Closed-form bounds for a C₂₃H₁₅ radical with five hexagons in the Hubbard model

The molecule is C₂₃H₁₅, with the SMILES [CH](c1ccccc1)c1ccc2ccc3cccc4ccc1c2c34. Its 23 carbons, numbered in that order, have one π orbital each, and the 27 bonds are 1–2–…–7, 8–9–…–23, 1–8, 2–7, 8–21, 11–22, 14–23 and 18–23. The Hamiltonian is H = −t Σ hᵢⱼ + U Σ nᵢ↑nᵢ↓, where hᵢⱼ = Σσ (c†ᵢσ cⱼσ + h.c.) hops along a bond. Here t = 1 and U = 1, so energies are in units of t.

We bracket E₀, the lowest energy of this finite lattice model with 23 π electrons, from the bond graph and its spectrum. Working figures are rounded, while bounds come from interval arithmetic.

Bounds are rounded outwards (lower ones down, upper ones up), and working figures to the nearest. Gaps and percentages come from the printed bounds, and a percentage after “at least” is rounded down.

The graph is bipartite, with the 12 atoms 1, 3, 5, 7, 9, 11, 13, 15, 17, 19, 21 and 23 on one sublattice and 11 on the other, so by Lieb's theorem the ground state has spin 1/2. Its adjacency matrix A has one zero eigenvalue, and the others are ±x, where y = x² solves y¹¹ − 27y¹⁰ + 312y⁹ − … − 504 = 0. So x = 2.555, 2.192, 2, 1.815, 1.508, 1.295, 1.152, 1 (twice), 0.889 and 0.552. Dropping the repulsion gives E₀ ≥ −2Σx ≥ −31.917.

At half filling the repulsion equals 0.5Σ(nᵢ − 1)². Give each atom all of its repulsion and half of each hop. Its d neighbours act as one orbital with hopping √d/2, so that star's lowest energy is 0.25 − √(0.0625 + d). With 15 of degree 2 and eight of degree 3, E₀ ≥ −15×1.1862 − 8×1.5000 = −29.7930.

Langer and Mattis's bound splits H − 5.75 by spin, into two copies of Tσ + 0.25Σsᵢ(nᵢσ − ½), where Tσ is one spin's hopping and sᵢ = 2nᵢ,−σ − 1 = ±1 is conserved. With s the diagonal matrix of those signs, each is at least −½tr√(A² + 0.0625 − 0.25(As + sA)). Changing sign on one sublattice reverses only the last term, so by concavity it can be dropped:
E₀ ≥ 5.75 − tr√(A² + 0.0625) ≈ 5.75 − 2(2.567 + 2.206 + 2.016 + 1.832 + 1.529 + 1.319 + 1.179 + 2×1.031 + 0.923 + 0.606) − 0.25 = −26.978, and the certified bound is E₀ ≥ −26.978.

For upper bounds, let the two spins fill the negative levels of −A with opposite staggered potentials ±Δ. At Δ = 0.05, with ω = √(x² + Δ²), each eigenvalue ±x contributes −x²/ω to the hopping energy and Δ/ω to the total staggered moment.

x | eigenvalues | ω | x²/ω | Δ/ω
2.555 | 2 | 2.555 | 2.555 | 0.020
2.192 | 2 | 2.193 | 2.191 | 0.023
2.000 | 2 | 2.001 | 1.999 | 0.025
1.815 | 2 | 1.816 | 1.814 | 0.028
1.508 | 2 | 1.509 | 1.507 | 0.033
1.295 | 2 | 1.296 | 1.294 | 0.039
1.152 | 2 | 1.153 | 1.151 | 0.043
1.000 | 4 | 1.001 | 0.999 | 0.050
0.889 | 2 | 0.890 | 0.888 | 0.056
0.552 | 2 | 0.554 | 0.550 | 0.090
0.000 | 1 | 0.050 | 0.000 | 1.000

The hopping energy is −31.894, and the moment per atom is m = 0.0832. Each atom's double occupancy is (1 − mᵢ²)/4, and uneven moments only lower the total, so this spin-density wave's repulsion is at most 5.75(1 − m²) ≈ 5.710, and E₀ ≤ −26.183. A self-consistent unrestricted determinant reaches −26.209, with |n↑ − n↓| = 0.37 (1), 0.10 (3, 7, 9), 0.09 (5, 13, 15, 17, 19, 21), 0.08 (11), 0.04 (8, 10), 0.03 (2, 4, 6, 12, 20), 0.02 (14, 16, 18, 22) and 0.01 (23) on the atoms in brackets.

A product of singlets puts the six-electron ground state on the hexagons {2, 3, 4, 5, 6, 7}, {8, 9, 10, 11, 21, 22} and {14, 15, 16, 17, 18, 23} (at most −6.6011 each) and the two-electron one on 12–13 and 19–20 (0.5 − √4.25 = −1.5616 each), and leaves one electron on atom 1. The other seven bonds average to zero, so E₀ ≤ −22.926.

With the unrestricted determinant, −26.978 ≤ E₀ ≤ −26.209, a gap of 2.9% of that state's binding energy from separate atoms. A matrix-product state of bond dimension 200 reaches −26.527, so at least 41% of that gap is on the upper side. Redoing the closed-form constructions at other U gives:

U | E₀ ≥ | ≤ spin-density wave | ≤ product of singlets | gap to the best of these
0.5 | −29.309 | −29.046 | −25.356 | 0.91%
2 | −23.060 | −20.517 | −18.700 | 12%
4 | −17.483 | −12.406 | −12.662 | 38%
8 | −11.345 | −6.595 | −7.088 | 60%
16 | −6.392 | −3.354 | −3.673 | 74%